One electron on the bare nuclei of C₃H₂F₂ (SMILES C#CC(F)F)

The 7 nuclei of C₃H₂F₂ are fixed by this idealized Z-matrix, in bohr and degrees:
C1
C2 C1 2.25
C3 C2 2.75 C1 180
F4 C3 2.55 C2 109.5
F5 C3 2.55 C2 109.5 F4 116
H6 C1 2 C2 180
H7 C3 2.05 C2 113 F4 −122
One nonrelativistic electron in ℝ³ has H = −½Δ − Σ Zᵢ/rᵢ in atomic units. We enclose the deepest levels of this ion, C₃H₂F₂³⁷⁺.

Bounds are rounded outwards (lower ones down, upper ones up). Percentages come from the printed numbers.

Near a nucleus Z, the other 6 attract by Φ + U₁ + U₂ + …, where the multipole Uₗ has the angular mean square (Mₗrˡ)²/(2l+1), so M₁ is the field. Its 1s level should be near e = −Z²/2 − Φ. Distances are shown rounded, but all sums use them unrounded.
C1: Φ = 6/2.25 + 6/5 + 2×9/6.33 + 1/2 + 1/6.10 ≈ 7.376, so e ≈ −25.376. The fields, 1.2 from C2, 0.25 from H6, 0.24 from C3, 0.22 from F4 and 2 more, combine to M₁ = 1.62; M₂ = 0.760 and M₃ = 0.188.
C2: Φ = 6/2.25 + 6/2.75 + 2×9/4.33 + 1/4.25 + 1/4.02 ≈ 9.490, so e ≈ −27.490. The fields, 1.2 from C1, 0.79 from C3, 0.48 from F4, 0.48 from F5 and 2 more, combine to M₁ = 0.479; M₂ = 0.962 and M₃ = 0.123.
C3: Φ = 6/5 + 6/2.75 + 2×9/2.55 + 1/7 + 1/2.05 ≈ 11.071, so e ≈ −29.071. The fields, 1.4 from F4, 1.4 from F5, 0.79 from C2, 0.24 from C1 and 2 more, combine to M₁ = 1.16; M₂ = 0.374 and M₃ = 0.453.
F4 and F5: Φ = 6/6.33 + 6/4.33 + 6/2.55 + 9/4.08 + 1/8.21 + 1/3.76 ≈ 7.282, so e ≈ −47.782. The fields at F4, 0.92 from C3, 0.54 from F5, 0.32 from C2, 0.15 from C1 and 2 more, combine to M₁ = 1.81; M₂ = 0.482 and M₃ = 0.149.

Cutting space into disjoint balls and their exterior, with Neumann conditions, lowers every level. For a nucleus alone in a ball of radius d, the slopes of hydrogen's regular s and p solutions at Zd give floors, in units of Z²: F (d = 1.1) has its first two levels above −0.501×81 and −0.142×81; C (d = 0.8) has its first two levels above −0.509×36 and −0.193×36; H (d = 0.6) has no level under −2.557. In C3's ball the others attract by at most Σ Z/(distance − 0.8) ≈ 6/4.2 + 6/1.95 + 2×9/1.75 + 1/6.2 + 1/1.25, which rounds up to 15.8. The exterior's potential is harmonic, so it is lowest on some ball's surface. For each ball, here are that attraction, the floors under its first two levels, and the floor under the potential on its surface.
ball | others | first | second | surface
C1 | 9.9 | −28.3 | −16.9 | −17.4
C2 | 13.0 | −31.4 | −20.0 | −20.5
C3 | 15.8 | −34.2 | −22.8 | −23.3
F4, F5 | 10.7 | −51.3 | −22.3 | −18.9
H7 (the worst H) | 12.9 | −15.5 | – | −14.6
So at most 5 levels lie under ρ = −23.3, set by C3's surface, and the ground energy is at least −51.3, against −722 for the united atom.

With that count, Temple's lower bound lies about σ²/(−23.3 − e) under the energy of a trial function with variance σ². A plain 1s has σ² ≈ M₁²/Z² + 9M₂²/2Z⁴ + 45M₃²/Z⁶. The factor 1 + Σ Uₗ(1/(lZ²) + r/((l+1)Z)), over l ≤ L, cancels those multipoles and gains about 9M₁²/4Z⁴ + 15M₂²/2Z⁶ + 525M₃²/8Z⁸.
C1: σ² ≈ 1.62²/36 + 0.760²/288 + 0.188²/1037 ≈ 0.075, and with every remainder bounded it is at most 0.076, costing 0.076/2.08 = 0.037. Polarizing gains 0.0046 + 9.3×10⁻⁵ + 1.4×10⁻⁶, and leaves σ² ≤ 0.0032, 0.00035, 0.00027 for L = 1, 2, 3.
C2: σ² ≈ 0.479²/36 + 0.962²/288 + 0.123²/1037 ≈ 0.0096, and with every remainder bounded it is at most 0.0098, costing 0.0098/4.19 = 0.0023. Polarizing gains 0.00040 + 0.00015 + 5.9×10⁻⁷, and leaves σ² ≤ 0.0034, 4.3×10⁻⁵, 3.4×10⁻⁵ for L = 1, 2, 3.
C3: σ² ≈ 1.16²/36 + 0.374²/288 + 0.453²/1037 ≈ 0.038, and with every remainder bounded it is at most 0.039, costing 0.039/5.77 = 0.0068. Polarizing gains 0.0023 + 2.2×10⁻⁵ + 8.0×10⁻⁶, and leaves σ² ≤ 0.00073, 0.00033, 8.4×10⁻⁵ for L = 1, 2, 3.
F4 and F5: σ² ≈ 1.81²/81 + 0.482²/1458 + 0.149²/11810 ≈ 0.041, and with every remainder bounded it is at most 0.041, costing 0.041/24.5 = 0.0017. Polarizing gains 0.0011 + 3.3×10⁻⁶ + 3.4×10⁻⁸, and leaves σ² ≤ 0.00022, 1.3×10⁻⁵, 9.6×10⁻⁶ for L = 1, 2, 3.

Lehmann's method treats the 5 functions together: if (H−λ)(H−ρ) is negative on the span of m of them, m levels lie between λ and ρ. Terms between sites are bounded by Cauchy–Schwarz. This and Ritz's upper bounds take 0.5 s of interval arithmetic. The table has each level's enclosure without polarization, its widths before rounding as L grows, and the best enclosure.
level | near | L=0 | widths at L=1, 2, 3 | best | width/Φ
1 | F4/F5 | [−47.7841, −47.7823] | 9×10⁻⁶, 4×10⁻⁷, 3×10⁻⁷ | [−47.7835048, −47.7835044] | 5×10⁻⁶%
2 | F4/F5 | [−47.7841, −47.7823] | 9×10⁻⁶, 5×10⁻⁷, 3×10⁻⁷ | [−47.7835048, −47.7835044] | 5×10⁻⁶%
3 | C3 | [−29.0781, −29.0713] | 0.0001, 6×10⁻⁵, 1×10⁻⁵ | [−29.07370, −29.07367] | 0.0003%
4 | C2 | [−27.4921, −27.4897] | 0.0008, 1×10⁻⁵, 1×10⁻⁵ | [−27.490314, −27.490303] | 0.0001%
5 | C1 | [−25.413, −25.376] | 0.002, 0.0002, 0.0001 | [−25.3810, −25.3808] | 0.003%

F4 and F5, 4.08 apart, have an element of H − e of at most 2×10⁻⁹ between their functions. Levels 1 and 2 aren't resolved, and differ by at most 4.0×10⁻⁷. The C levels spread over at least 3.69, from C3 up to C1. To more digits C1's e is in [−25.3761272, −25.3761271], so level 5 lies between 0.00467 and 0.00488 below it. The balls' −51.3 was 7.4% too low.